Temple's inequality by Wick ordering in three dimensions

(a) A particle in three dimensions has H = −∇² + V with V = x²y²/2 + 2x²z² + y⁴/5 + 2z⁴ + x² + 4z² (ħ²/2m = 1). E₀ is its lowest energy. Enclose E₀ from the mean and variance of H in a Gaussian.
(b) As in (a), with V = x²y²/2 + 2x²z² + y⁴/5 + 2z⁴ + x² + 4y² + 4z².

Bounds are rounded outwards (lower ones down, upper ones up), and energy variances are rounded up. Gaps and percentages come from the rounded numbers as printed.

(a) The ground state is unchanged by every reversal of coordinates that keeps V; let E₁ be the next such level. With V₀ = x² + y² + 4z²,
  V − V₀ = (1/5)(y² − 5/2)² + 2z⁴ + x²y²/2 + 2x²z² − 5/4
V₀'s first such excited state is the one that grows as x² times its Gaussian, at 1 + 1 + 2 + 2 + 2 = 8, so E₁ ≥ 8 − 5/4 = 27/4 = ρ. If E₁ ≥ ρ, then (H − E₀)(H − ρ) ≥ 0, so a state of mean energy η < ρ and variance σ² gives Temple's bounds η − σ²/(ρ − η) ≤ E₀ ≤ η.

If a Gaussian φ² gives x the variance α, the Wick powers :x²: = x² − α, :x³: = x³ − 3αx and :x⁴: = x⁴ − 6αx² + 3α² are orthogonal, with ⟨(:xⁿ:)²⟩ = n!αⁿ. Mixed powers are their products. In them, the constant term of Hφ/φ is η and the rest gives σ².

Take φ = e^(−x²/2 − y²/2 − 3z²/2), with variances (1/2, 1/2, 1/6). Then
  Hφ/φ = x²y²/2 + 2x²z² + y⁴/5 + 2z⁴ − y² − 5z² + 5
    = (1/2):x²y²: + 2:x²z²: + (1/5):y⁴: + 2:z⁴: + (7/12):x²: − (3/20):y²: − 2:z²: + 171/40
  σ² = (1/2)²(1/4) + 2²(1/36) + (1/5)²(3/2) + 2²(1/54) + (7/12)²(1/2) + (3/20)²(1/2) + 2²(1/18) ≤ 0.712
with 31% of that from :z²:. So η = 171/40 and E₀ ≥ 171/40 − 0.712/(27/4 − 171/40) = 78949/19800 > 3.987.

Take φ = e^(−2x²/3 − y²/2 − 4z²/3), with variances (3/8, 1/2, 3/16). Then
  Hφ/φ = x²y²/2 + 2x²z² + y⁴/5 + 2z⁴ − 7x²/9 − y² − 28z²/9 + 5
    = (1/2):x²y²: + 2:x²z²: + (1/5):y⁴: + 2:z⁴: − (11/72):x²: − (17/80):y²: − (1/9):z²: + 2701/640
  σ² = (1/2)²(9/64) + 2²(81/4096) + (1/5)²(3/2) + 2²(243/8192) + (11/72)²(9/32) + (17/80)²(1/2) + (1/9)²(9/128) ≤ 0.323
with 37% of that from :z⁴:. So η = 2701/640 and E₀ ≥ 2701/640 − 0.323/(27/4 − 2701/640) > 4.092.

So 4.092 ≤ E₀ ≤ 4.221, a gap of 3.1% of the zero-point energy. Numerically (uncertified) E₀ ≈ 4.1928. On the same scale the lower bounds 3.987 and 4.092 miss it by 4.9% and 2.4%, and the upper bounds 4.275 and 4.221 by 2.0% and 0.67%.

(b) With V₀ = x² + 4y² + 4z²,
  V − V₀ = y⁴/5 + 2z⁴ + x²y²/2 + 2x²z²
V₀'s first such excited state is the one that grows as x² times its Gaussian, at 1 + 2 + 2 + 2 + 2 = 9, so E₁ ≥ 9 = ρ.

Take φ = e^(−x²/2 − y² − 3z²/2), with variances (1/2, 1/4, 1/6). Then
  Hφ/φ = x²y²/2 + 2x²z² + y⁴/5 + 2z⁴ − 5z² + 6
    = (1/2):x²y²: + 2:x²z²: + (1/5):y⁴: + 2:z⁴: + (11/24):x²: + (11/20):y²: − 2:z²: + 28/5
  σ² = (1/2)²(1/16) + 2²(1/36) + (1/5)²(3/32) + 2²(1/54) + (11/24)²(1/2) + (11/20)²(1/8) + 2²(1/18) ≤ 0.57
with 39% of that from :z²:. So η = 28/5 and E₀ ≥ 28/5 − 0.57/(9 − 28/5) = 1847/340 > 5.432.

Take φ = e^(−5x²/8 − y² − 11z²/8), with variances (2/5, 1/4, 2/11). Then
  Hφ/φ = x²y²/2 + 2x²z² + y⁴/5 + 2z⁴ − 9x²/16 − 57z²/16 + 6
    = (1/2):x²y²: + 2:x²z²: + (1/5):y⁴: + 2:z⁴: − (13/176):x²: + (1/2):y²: − (511/880):z²: + 53807/9680
  σ² = (1/2)²(1/25) + 2²(64/3025) + (1/5)²(3/32) + 2²(384/14641) + (13/176)²(8/25) + (1/2)²(1/8) + (511/880)²(8/121) ≤ 0.259
with 41% of that from :z⁴:. So η = 53807/9680 and E₀ ≥ 53807/9680 − 0.259/(9 − 53807/9680) > 5.483.

So 5.483 ≤ E₀ ≤ 5.559, a gap of 1.4% of the zero-point energy. Numerically (uncertified) E₀ ≈ 5.5422. On the same scale the lower bounds 5.432 and 5.483 miss it by 2.0% and 1.1%, and the upper bounds 5.600 and 5.559 by 1.0% and 0.30%.